A sum of squares for the XY model in a field on a tetrahedron

Each site has a spin ½ with Pauli matrices X, Y, Z, and a string is a product of these. Enclose the lowest eigenvalue E₀ of
  (a) H = −2X₁X₂ − 2X₁X₃ − X₁X₄ − 2X₂X₃ − X₂X₄ − X₃X₄ − 2Y₁Y₂ − 2Y₁Y₃ − 2Y₁Y₄ − 2Y₂Y₃ − 2Y₂Y₄ − 2Y₃Y₄ − Z₁ − Z₂ − Z₃ − 2Z₄
  (b) H = X₁X₂ + X₁X₃ + X₁X₄ + X₂X₃ + X₂X₄ + X₃X₄ + Y₁Y₂ + Y₁Y₃ + 4Y₁Y₄ + Y₂Y₃ + Y₂Y₄ + Y₃Y₄ − 2Z₁ − 2Z₂ − 2Z₃ − 2Z₄

Bounds are rounded outwards (lower ones down, upper ones up). Unless stated otherwise, percentages come from the rounded numbers as printed.

(a) Giving each term its own lowest eigenvalue, E₀ ≥ −26. The aim is to write the energy as a constant plus squares A†A, whose means cannot be negative. H is unchanged by the site permutations (1 2 3) and (1 2). Average the ground state over the group that these generate, and write ≃ between operators that then have equal means. Then H ≃ −6X₁X₂ − 3X₁X₄ − 6Y₁Y₂ − 6Y₁Y₄ − 3Z₁ − 2Z₄. In A†A, two strings with real coefficients leave a cross term only if they commute, and a relative factor i reverses that. Take
  A₁ = X₂X₄ + 3Y₁Y₃ − 3Y₂Y₄ + 4Z₁ − Z₂ − 2Z₄ − 10iY₁X₃ + 3iY₂X₃ + 5iX₃Y₄ − iX₁Y₂Z₃
    A₁†A₁ = 175 + 6Y₁X₂Y₃X₄ + 10Z₂Z₄ + 8Z₁X₂X₄ − 6Z₂X₃X₄ − 10X₂X₃Z₄ + 2X₁Z₂Z₃X₄ − 18Y₁Y₂Y₃Y₄ − 6Y₁Z₂Y₃ − 12Y₁Y₃Z₄ − 60Z₃ + 26Y₁Y₂Z₃ + 30Y₁Z₃Y₄ − 24Z₁Y₂Y₄ − 8Z₁Z₂ − 16Z₁Z₄ − 80X₁X₃ − 6X₂X₃ + 2X₁X₂Z₃ − 20X₃X₄ − 60Y₁Y₂ − 100Y₁Y₄ − 20Z₁Y₂Y₃ + 30Y₂Y₄ ≃ 175 + 6Y₁Y₂X₃X₄ − 6Z₁Z₄ + 2Z₁X₂X₄ − 10X₁X₂Z₄ + 2Z₁Z₂X₃X₄ − 18Y₁Y₂Y₃Y₄ − 12Y₁Y₂Z₄ − 60Z₁ + 6Y₁Z₂Y₄ − 8Z₁Z₂ − 86X₁X₂ + 2Z₁X₂X₃ − 20X₁X₄ − 60Y₁Y₂ − 70Y₁Y₄
  A₂ = 8 − 2X₁X₂ − 3X₁X₄ − 3Y₁Y₃ − 3Y₂Y₄ − 2Z₄ + 2iX₁Y₂Z₃ − iY₂Z₃X₄
    A₂†A₂ = 104 − 32X₁X₂ − 52X₁X₄ − 48Y₁Y₃ − 48Y₂Y₄ − 32Z₄ + 12X₂X₄ + 8X₁X₂Z₄ + 8Z₂Z₃ − 4X₁Z₂Z₃X₄ + 18Y₁Y₂Y₃Y₄ + 12Y₁Y₃Z₄ − 6Y₁Y₂X₃X₄ + 6Z₃Z₄ − 4Y₂Z₃Y₄ ≃ 104 − 32X₁X₂ − 40X₁X₄ − 48Y₁Y₂ − 48Y₁Y₄ − 32Z₄ + 8X₁X₂Z₄ + 8Z₁Z₂ − 4Z₁Z₂X₃X₄ + 18Y₁Y₂Y₃Y₄ + 12Y₁Y₂Z₄ − 6Y₁Y₂X₃X₄ + 6Z₁Z₄ − 4Y₁Z₂Y₄
Let W = A₁†A₁ + A₂†A₂, and compare it with the energy term by term:
operator | coefficient in W | in 20H
X₁X₂ | −86 − 32 = −118 | −120
X₁X₄ | −20 − 40 = −60 | −60
Y₁Y₂ | −60 − 48 = −108 | −120
Y₁Y₄ | −70 − 48 = −118 | −120
Z₁ | −60 | −60
Z₄ | −32 | −40
Y₁Y₂X₃X₄ | 6 − 6 = 0 | 0
Z₁Z₄ | −6 + 6 = 0 | 0
Z₁X₂X₄ | 2 | 0
X₁X₂Z₄ | −10 + 8 = −2 | 0
Z₁Z₂X₃X₄ | 2 − 4 = −2 | 0
Y₁Y₂Y₃Y₄ | −18 + 18 = 0 | 0
Y₁Y₂Z₄ | −12 + 12 = 0 | 0
Y₁Z₂Y₄ | 6 − 4 = 2 | 0
Z₁Z₂ | −8 + 8 = 0 | 0
Z₁X₂X₃ | 2 | 0
1 | 175 + 104 = 279 | 0
So 20H ≃ W − 279 − 2X₁X₂ − 12Y₁Y₂ − 2Y₁Y₄ − 8Z₄ − 2Z₁X₂X₄ + 2X₁X₂Z₄ + 2Z₁Z₂X₃X₄ − 2Y₁Z₂Y₄ − 2Z₁X₂X₃. As ⟨W⟩ ≥ 0 and no string's mean exceeds 1 in size, E₀ ≥ (−279 − 2 − 12 − 2 − 8 − 2 − 2 − 2 − 2 − 2)/20 = −15.65.

For an upper bound, start from the state with X₁X₂ = Y₁Y₂ = X₃X₄ = Y₃Y₄ = 1. With c = cos θ and s = sin θ, U = exp(iθG/2) has U†PU = cP + i·sPG if P anticommutes with G. Apply U in turn for
  G = Y₂X₃Z₄, c₁ = 3/5, s₁ = −4/5
  G = X₁Y₃Z₄, c₂ = 4/5, s₂ = 3/5
  G = X₂Y₃Z₄, c₃ = 24/25, s₃ = 7/25
Only products of the fixed strings have nonzero means in the starting state, so ⟨X₁X₂⟩ = ⟨X₃X₄⟩ = c₁ = 3/5, ⟨X₁X₃⟩ = ⟨X₂X₄⟩ = c₁s₂c₃ + c₂s₃ = 356/625, ⟨X₁X₄⟩ = ⟨X₂X₃⟩ = s₂c₃ + c₁c₂s₃ = 444/625, ⟨Y₁Y₂⟩ = ⟨Y₃Y₄⟩ = c₂c₃ − c₁s₂s₃ = 417/625, ⟨Y₁Y₃⟩ = ⟨Y₂Y₄⟩ = −s₁c₂ = 16/25, ⟨Y₁Y₄⟩ = ⟨Y₂Y₃⟩ = −s₁c₃ = 96/125, ⟨Z₁⟩ = ⟨Z₂⟩ = ⟨Z₃⟩ = ⟨Z₄⟩ = 0. This gives ⟨H⟩ = −2·(3/5) − 2·(356/625) − 444/625 − 2·(444/625) − 356/625 − 3/5 − 2·(417/625) − 2·(16/25) − 2·(96/125) − 2·(96/125) − 2·(16/25) − 2·(417/625) = −13.9408.

Hence −15.65 ≤ E₀ ≤ −13.9408, a gap of 12% of the trial energy's depth below the spectrum's mean (at 0). Numerically (uncertified) E₀ ≈ −14.3084, so the lower bound has 78% of the slack. Of the unrounded lower bound's slack in the ground state, in shares rounded to add up, the squares in turn hold 17%, 11%, and the leftover terms 72%.

(b) Term by term, E₀ ≥ −23. H is unchanged by the site permutations (1 4) and (2 3). Average the ground state over the group that these generate, and write ≃ between operators that then have equal means. Then H ≃ 4X₁X₂ + X₁X₄ + X₂X₃ + 4Y₁Y₂ + 4Y₁Y₄ + Y₂Y₃ − 4Z₁ − 4Z₂. Take
  A₁ = 3 + 2X₁X₂ + 6X₂X₃ − 3Z₂ + 6iX₂Y₃
    A₁†A₁ = 94 + 12X₁X₂ + 36X₂X₃ − 18Z₂ + 24X₁X₃ − 72Z₃ + 36Y₂Y₃ ≃ 94 + 36X₁X₂ + 36X₂X₃ − 90Z₂ + 36Y₂Y₃
  A₂ = 4 + 2Y₁Y₂ + 4Y₁Y₄ − 2Z₁ − 3iY₁X₂ − 2iY₁X₄
    A₂†A₂ = 53 + 16Y₁Y₂ + 32Y₁Y₄ − 16Z₁ + 16Y₂Y₄ − 12Z₂ − 16Z₄ + 12X₁X₂ + 8X₁X₄ + 12X₂X₄ ≃ 53 + 32Y₁Y₂ + 32Y₁Y₄ − 32Z₁ − 12Z₂ + 24X₁X₂ + 8X₁X₄
Let W = 2A₁†A₁ + 9A₂†A₂:
operator | in W | in 72H
X₁X₂ | 2·36 + 9·24 = 288 | 288
X₁X₄ | 9·8 = 72 | 72
X₂X₃ | 2·36 = 72 | 72
Y₁Y₂ | 9·32 = 288 | 288
Y₁Y₄ | 9·32 = 288 | 288
Y₂Y₃ | 2·36 = 72 | 72
Z₁ | 9·(−32) = −288 | −288
Z₂ | 2·(−90) + 9·(−12) = −288 | −288
1 | 2·94 + 9·53 = 665 | 0
So 72H ≃ W − 665. As ⟨W⟩ ≥ 0, E₀ ≥ −665/72 ≥ −9.2362.

For an upper bound, take the state with Z₂ = Z₃ = 1, X₁X₄ = Y₁Y₄ = −1. Only products of the fixed strings have nonzero means, so ⟨X₁X₂⟩ = ⟨X₁X₃⟩ = ⟨X₂X₃⟩ = ⟨X₂X₄⟩ = ⟨X₃X₄⟩ = ⟨Y₁Y₂⟩ = ⟨Y₁Y₃⟩ = ⟨Y₂Y₃⟩ = ⟨Y₂Y₄⟩ = ⟨Y₃Y₄⟩ = ⟨Z₁⟩ = ⟨Z₄⟩ = 0. This gives ⟨H⟩ = −1 + 4·(−1) − 2 − 2 = −9.

Hence −9.2362 ≤ E₀ ≤ −9, a gap of 2.6% of the trial energy's depth below the spectrum's mean (at 0). Numerically E₀ ≈ −9.1246, so the upper bound has 53% of the slack. The squares hold 31%, 69%.